A particle in a wavy disc with the harmonic 6

A hard wall follows (1.25ρ cos t, ρ sin t), with ρ = 1 + 0.05 cos 6t. Bound the lowest eigenvalue λ of the continuum −∇² inside.

Bounds, including those on the sums u and v, are rounded outwards (lower ones down, upper ones up). Percentages come from the printed bounds.

The area is 1.2515625π, so Faber–Krahn gives λ ≥ 4.620. In polar coordinates, these two sums solve −∇²ψ = k²ψ exactly, for k = 2.17 and 2.22:

u = J₀(2.17r) + 0.33 J₂(2.17r) cos 2θ − 0.59 J₄(2.17r) cos 4θ + 17 J₆(2.17r) cos 6θ
v = J₀(2.22r) + 0.32 J₂(2.22r) cos 2θ − 0.58 J₄(2.22r) cos 4θ + 14 J₆(2.22r) cos 6θ

Along the part of the wall that symmetry doesn't repeat, with each term rounded to three decimals and left out if that gives zero:

t | r, θ | u on the wall | v on the wall
0° | 1.313, 0.0° | −0.204 + 0.159 − 0.066 + 0.147 = 0.036 | −0.229 + 0.155 − 0.070 + 0.136 = −0.008
7.5° | 1.290, 6.0° | −0.185 + 0.154 − 0.057 + 0.108 = 0.020 | −0.211 + 0.151 − 0.061 + 0.101 = −0.020
15° | 1.235, 12.1° | −0.133 + 0.141 − 0.036 + 0.031 = 0.003 | −0.160 + 0.138 − 0.038 + 0.029 = −0.031
22.5° | 1.174, 18.3° | −0.071 + 0.120 − 0.013 − 0.027 = 0.009 | −0.099 + 0.118 − 0.014 − 0.025 = −0.020
30° | 1.133, 24.8° | −0.027 + 0.094 + 0.007 − 0.056 = 0.018 | −0.056 + 0.093 + 0.007 − 0.052 = −0.008
37.5° | 1.122, 31.5° | −0.016 + 0.065 + 0.024 − 0.061 = 0.012 | −0.044 + 0.064 + 0.025 − 0.057 = −0.012
45° | 1.132, 38.7° | −0.026 + 0.032 + 0.037 − 0.040 = 0.003 | −0.055 + 0.031 + 0.039 − 0.037 = −0.022
52.5° | 1.138, 46.2° | −0.033 − 0.006 + 0.042 + 0.008 = 0.011 | −0.062 − 0.006 + 0.044 + 0.008 = −0.016
60° | 1.121, 54.2° | −0.015 − 0.045 + 0.032 + 0.051 = 0.023 | −0.043 − 0.045 + 0.034 + 0.047 = −0.007
67.5° | 1.077, 62.6° | 0.035 − 0.080 + 0.012 + 0.048 = 0.015 | 0.007 − 0.079 + 0.012 + 0.044 = −0.016
75° | 1.019, 71.5° | 0.105 − 0.105 − 0.008 + 0.013 = 0.005 | 0.076 − 0.104 − 0.008 + 0.012 = −0.024
82.5° | 0.969, 80.7° | 0.165 − 0.117 − 0.019 − 0.015 = 0.014 | 0.137 − 0.117 − 0.020 − 0.014 = −0.014
90° | 0.950, 90.0° | 0.189 − 0.121 − 0.022 − 0.024 = 0.022 | 0.161 − 0.120 − 0.024 − 0.023 = −0.006

A fine grid with a bound on the second derivative proves u ≥ 0.0018 and v ≤ −0.0055 on the whole wall. As v(0) = 1, a nodal domain of v lies inside, so λ ≤ 2.22² = 4.9284. If u were negative somewhere inside, that nodal domain would have the level 2.17², and so by Faber–Krahn an area of at least 1.228π. For r ≤ 0.2, |Jₘ(x)| ≤ (x/2)ᵐ/m! gives u ≥ J₀(0.434) − 0.008 > 0. The remaining area 1.2115625π is too small. So u is positive, and by Barta λ ≥ 2.17² = 4.7089. Linear programs for the coefficients, which must leave a margin for the gaps in the grid, give:

highest order | lower | upper | gap/upper | time
0 | 3.35 | 6.41 | 48% | 0.2 s
2 | 4.29 | 5.25 | 18% | 0.3 s
4 | 4.30 | 5.23 | 18% | 0.3 s
8 | 4.73 | 4.88 | 3.1% | 0.5 s
14 | 4.787 | 4.821 | 0.71% | 0.7 s
22 | 4.798 | 4.809 | 0.23% | 0.8 s
34 | 4.8021 | 4.8058 | 0.077% | 1.3 s

The best lower bound, 4.8021, beats Faber–Krahn by 3.9%.